Sharing the kinetic energy among the terms of the potential r + r⁴ + r⁶

In the continuum in three dimensions, H = −∇² + V(r) (ħ = 1, mass ½), with V(r) = r + r⁴ + r⁶. Bound the lowest level E for ℓ = 0, ℓ = 4 and ℓ = 6 by splitting H into three one-term problems. Errors, in brackets, are relative to the kinetic energy.

Bounds are rounded outwards (lower ones down, upper ones up), and the scaled levels ε are rounded down. Errors come from the printed numbers.

Give each term a share x of T = −∇². The lowest level of a sum is at least the sum of the lowest levels, which by scaling are x^(1/3) ε for r, x^(2/3) ε for r⁴ and x^(3/4) ε for r⁶. Each ε is the level for coefficients of unit size. It depends on λ, where the centrifugal term is (λ² − ¼)/r². Validated node counts bound ε from below. The best shares make ⟨T⟩ equal in the pieces' own ground states. Next, λ²/r² can have its own shares y, so that a piece's kinetic part is proportional to x(−d²/dr² − 1/(4r²)) + yλ²/r², and its own λ is λ√(y/x). The best y make the pieces agree on ⟨1/r²⟩ too. Moments are uncertified, as is a piece's slack, which is its energy in the true state minus its lowest level. Errors are measured from the middle of the true level's interval.

For ℓ = 0, λ = 0.5, and the true level has 5.7730 < E < 5.7731, ⟨T⟩ ≈ 3.73 and ⟨1/r²⟩ ≈ 4.42. With ε = 2.3381, 3.79967 and 4.33859, equal shares give 1.621 + 1.827 + 1.903, or E ≥ 5.35 (11%), and ⟨T⟩ ≈ 1.62, 3.65 and 4.28. Shares 0.096, 0.317 and 0.587 give 1.0706 + 1.7665 + 2.9096, or E ≥ 5.746 (0.73%), with ⟨T⟩ ≈ 3.72, 3.72 and 3.72, and ⟨1/r²⟩ ≈ 5.36, 4.48 and 4.23. With both kinds of share:
term | x | y | own λ | ε | level | ⟨1/r²⟩ | share of slack
r | 0.079 | 0.14 | 0.66561 | 2.52098 | 1.0817 | 4.43 | 70%
r⁴ | 0.31 | 0.324 | 0.51117 | 3.83384 | 1.7561 | 4.43 | 9%
r⁶ | 0.611 | 0.536 | 0.46831 | 4.22185 | 2.9177 | 4.43 | 21%
This sums to E ≥ 5.755 (0.48%), so y removes 33% of the error. The radial function exp(−½(r/b)²) has ⟨H⟩ ≈ 1.5/b² + 1.12838b + 3.75b⁴ + 13.125b⁶. At b = 0.625 that is 3.840 + 0.705 + 0.572 + 0.782, so E ≤ 5.90 (3.4%). The radial function exp(−½(r/b)^2.5) has ⟨H⟩ ≈ 2.11387/b² + 0.973149b + 1.82591b⁴ + 4.0483b⁶. At b = 0.752 that is 3.7380 + 0.7318 + 0.5839 + 0.7321, so E ≤ 5.786 (0.35%).

For ℓ = 4, λ = 4.5, and the true level has 29.06210 < E < 29.06211, ⟨T⟩ ≈ 20.4 and ⟨1/r²⟩ ≈ 0.781. With ε = 5.79442, 19.3012 and 25.0415, equal shares give 4.02 + 9.28 + 10.99, or E ≥ 24.2 (24%), and ⟨T⟩ ≈ 4.02, 18.6 and 24.7. Shares 0.0292, 0.251 and 0.7198 give 1.7843 + 7.6801 + 19.5690, or E ≥ 29.033 (0.14%), with ⟨T⟩ ≈ 20.4, 20.4 and 20.4, and ⟨1/r²⟩ ≈ 0.843, 0.795 and 0.774. With both kinds of share:
term | x | y | own λ | ε | level | ⟨1/r²⟩
r | 0.015 | 0.0336 | 6.7350 | 7.30721 | 1.80211 | 0.782
r⁴ | 0.22 | 0.26 | 4.8920 | 21.0903 | 7.68596 | 0.781
r⁶ | 0.765 | 0.7064 | 4.3242 | 23.9221 | 19.56795 | 0.781
This sums to E ≥ 29.0560 (0.030%), so y removes 79% of the error. The radial function r⁴ exp(−½(r/b)^2.7) has ⟨H⟩ ≈ 11.0976/b² + 1.634577b + 8.68891b⁴ + 30.42457b⁶. At b = 0.737 that is 20.43121 + 1.20468 + 2.56351 + 4.87561, so E ≤ 29.076 (0.068%).

For ℓ = 6, λ = 6.5, and the true level has 44.13562 < E < 44.13563, ⟨T⟩ ≈ 31.4 and ⟨1/r²⟩ ≈ 0.617. With ε = 7.1559, 28.8151 and 38.8958, equal shares give 4.96 + 13.85 + 17.06, or E ≥ 35.8 (27%), and ⟨T⟩ ≈ 4.96, 27.7 and 38.4. Shares 0.021, 0.23 and 0.749 give 1.9743 + 10.8170 + 31.3158, or E ≥ 44.107 (0.091%), with ⟨T⟩ ≈ 31.3, 31.4 and 31.4, and ⟨1/r²⟩ ≈ 0.654, 0.626 and 0.613. With both kinds of share:
term | x | y | own λ | ε | level | ⟨1/r²⟩
r | 0.01 | 0.0234 | 9.9431 | 9.23979 | 1.99065 | 0.617
r⁴ | 0.2 | 0.237 | 7.0758 | 31.7201 | 10.84812 | 0.617
r⁶ | 0.79 | 0.7396 | 6.2892 | 37.3435 | 31.29215 | 0.617
This sums to E ≥ 44.1309 (0.015%), so y removes 83% of the error. The radial function r⁶ exp(−½(r/b)^2.7) has ⟨H⟩ ≈ 16.2433/b² + 1.84778b + 13.4785b⁴ + 56.4263b⁶. At b = 0.72 that is 31.3335 + 1.3304 + 3.6222 + 7.8610, so E ≤ 44.148 (0.039%).